Spectral gap of a quantum graph with 14 vertices and 22 wires

The wires are AB, AD, BC, BD, CD, CE, DG, EJ, FH, FM, GI, GJ, KL of length 1; AH, BG, CF, CK, EL, HK, IK, IN, JL of length 2. The Hamiltonian is −d²/dx², with ψ continuous and outgoing slopes that add up to zero at each vertex, so λ₁ = 0. Bound the gap λ₂. Which wire's length matters most?

Bounds are rounded outwards (lower ones down, upper ones up). Percentages and ratios come from the printed bounds.

Cutting FM or IN disconnects the graph, so rearrangement compares it only with an interval of the same length 31 (Nicaise): λ₂ ≥ π²/961 ≥ 0.0102.

From above, take ψ linear on each wire, with A = −2, B = −1, C = −1, D = −1, E = 1, F = −7, G = 2, H = −5, I = 6, J = 2, K = 1, L = 1, M = −8, N = 12.

wire | ℓ | ∫ψ′² | ∫ψ | ∫ψ²
AB | 1 | 1 | −3/2 | 7/3
AD | 1 | 1 | −3/2 | 7/3
AH | 2 | 9/2 | −7 | 26
BC | 1 | 0 | −1 | 1
BD | 1 | 0 | −1 | 1
BG | 2 | 9/2 | 1 | 2
CD | 1 | 0 | −1 | 1
CE | 1 | 4 | 0 | 1/3
CF | 2 | 18 | −8 | 38
CK | 2 | 2 | 0 | 2/3
DG | 1 | 9 | 1/2 | 1
EJ | 1 | 1 | 3/2 | 7/3
EL | 2 | 0 | 2 | 2
FH | 1 | 4 | −6 | 109/3
FM | 1 | 1 | −15/2 | 169/3
GI | 1 | 16 | 4 | 52/3
GJ | 1 | 0 | 2 | 4
HK | 2 | 18 | −4 | 14
IK | 2 | 25/2 | 7 | 86/3
IN | 2 | 18 | 18 | 168
JL | 2 | 1/2 | 3 | 14/3
KL | 1 | 0 | 1 | 1
all | 31 | 115 | 3/2 | 1231/3

With its mean removed, λ₂ ≤ 115/(1231/3 − (3/2)²/31) = 42780/152617 ≤ 0.2804.

On all such functions, ∫ψ′² − 0.27∫ψ² has the diagonal (2.14, 3.05, 3.37, 3.64, 2.14, 2.14, 3.05, 1.55, 1.55, 2.14, 1.87, 1.55, 0.91, 0.32) and the off-diagonals −1.045 for ℓ = 1 and −0.59 for ℓ = 2. Of its pivots 2.14, 2.54, 2.94, 1.21, 1.47, 1.83, 0.165, −12.2, 1.62, 2.48, 2.15, 1.17, 0.198, 0.0088, one is negative, so these functions' gap exceeds 0.27. The rest of a general ψ vanishes at the vertices, adds its energy without a cross term, and costs at least π²/4. By Cauchy–Schwarz, 1/λ₂ ≤ 1/0.27 + 4/π², so λ₂ ≥ 0.2433. Dividing the wires into equal elements, the same two arguments give:

length | nodes | lower | upper | width/upper | time
1 | 23 | 0.2542 | 0.2610 | 2.6% | 2 ms
1/2 | 54 | 0.2551 | 0.2569 | 0.70% | 3 ms
1/4 | 116 | 0.25536 | 0.25579 | 0.17% | 8 ms
1/8 | 240 | 0.25542 | 0.25553 | 0.043% | 40 ms

On a wire of length ℓ, a solution of energy k² is fixed by its end values, which allows an exact count. The number of levels below k² is Σ⌊kℓ/π⌋ plus the number of negative Gaussian pivots of the vertex matrix with diagonal Σ cot kℓ and off-diagonals −1/sin kℓ.

Here every kℓ is below π, so only the pivots count.

k | pivots, A to N | count
0.50541 | 4.24, 5.04, 5.83, 2.46, 2.95, 3.63, 0.513, −14.4, 3.23, 4.95, 4.29, 2.32, 0.403, 1.4×10⁻⁵ | 1
0.50542 | 4.24, 5.04, 5.83, 2.46, 2.95, 3.63, 0.512, −14.4, 3.23, 4.95, 4.29, 2.32, 0.403, −5.1×10⁻⁵ | 2

The count alone gives 0.255439 ≤ λ₂ ≤ 0.255450, and its lower bound is 25 times the first one.

Shortening a wire cannot lower λ₂. Here each in turn loses a length of 1/2.

wire | trial ψ at its vertices | new λ₂ ≥ | new λ₂ ≤ | change of midpoint
CF | −1, −7 | 0.26694 | 0.26695 | +4.5%
HK | −5, 1 | 0.26646 | 0.26647 | +4.3%
IN | 6, 12 | 0.28504 | 0.28505 | +12%
IK | 6, 1 | 0.26981 | 0.26982 | +5.6%
GI | 2, 6 | 0.27770 | 0.27771 | +8.7%
AH | −2, −5 | 0.26190 | 0.26191 | +2.5%
BG | −1, 2 | 0.25939 | 0.25940 | +1.5%
DG | −1, 2 | 0.26796 | 0.26797 | +4.9%
CE | −1, 1 | 0.25944 | 0.25945 | +1.6%
CK | −1, 1 | 0.25694 | 0.25695 | +0.59%
FH | −7, −5 | 0.26613 | 0.26614 | +4.2%
AB | −2, −1 | 0.25806 | 0.25807 | +1.0%
AD | −2, −1 | 0.25918 | 0.25919 | +1.5%
EJ | 1, 2 | 0.25759 | 0.25760 | +0.84%
FM | −7, −8 | 0.26729 | 0.26730 | +4.6%
JL | 2, 1 | 0.25609 | 0.25610 | +0.25%
BC | −1, −1 | 0.25612 | 0.25613 | +0.27%
BD | −1, −1 | 0.25587 | 0.25588 | +0.17%
CD | −1, −1 | 0.25653 | 0.25654 | +0.43%
EL | 1, 1 | 0.25582 | 0.25583 | +0.15%
GJ | 2, 2 | 0.25694 | 0.25695 | +0.59%
KL | 1, 1 | 0.25593 | 0.25594 | +0.19%

Among these, the largest rise is 12%, for IN.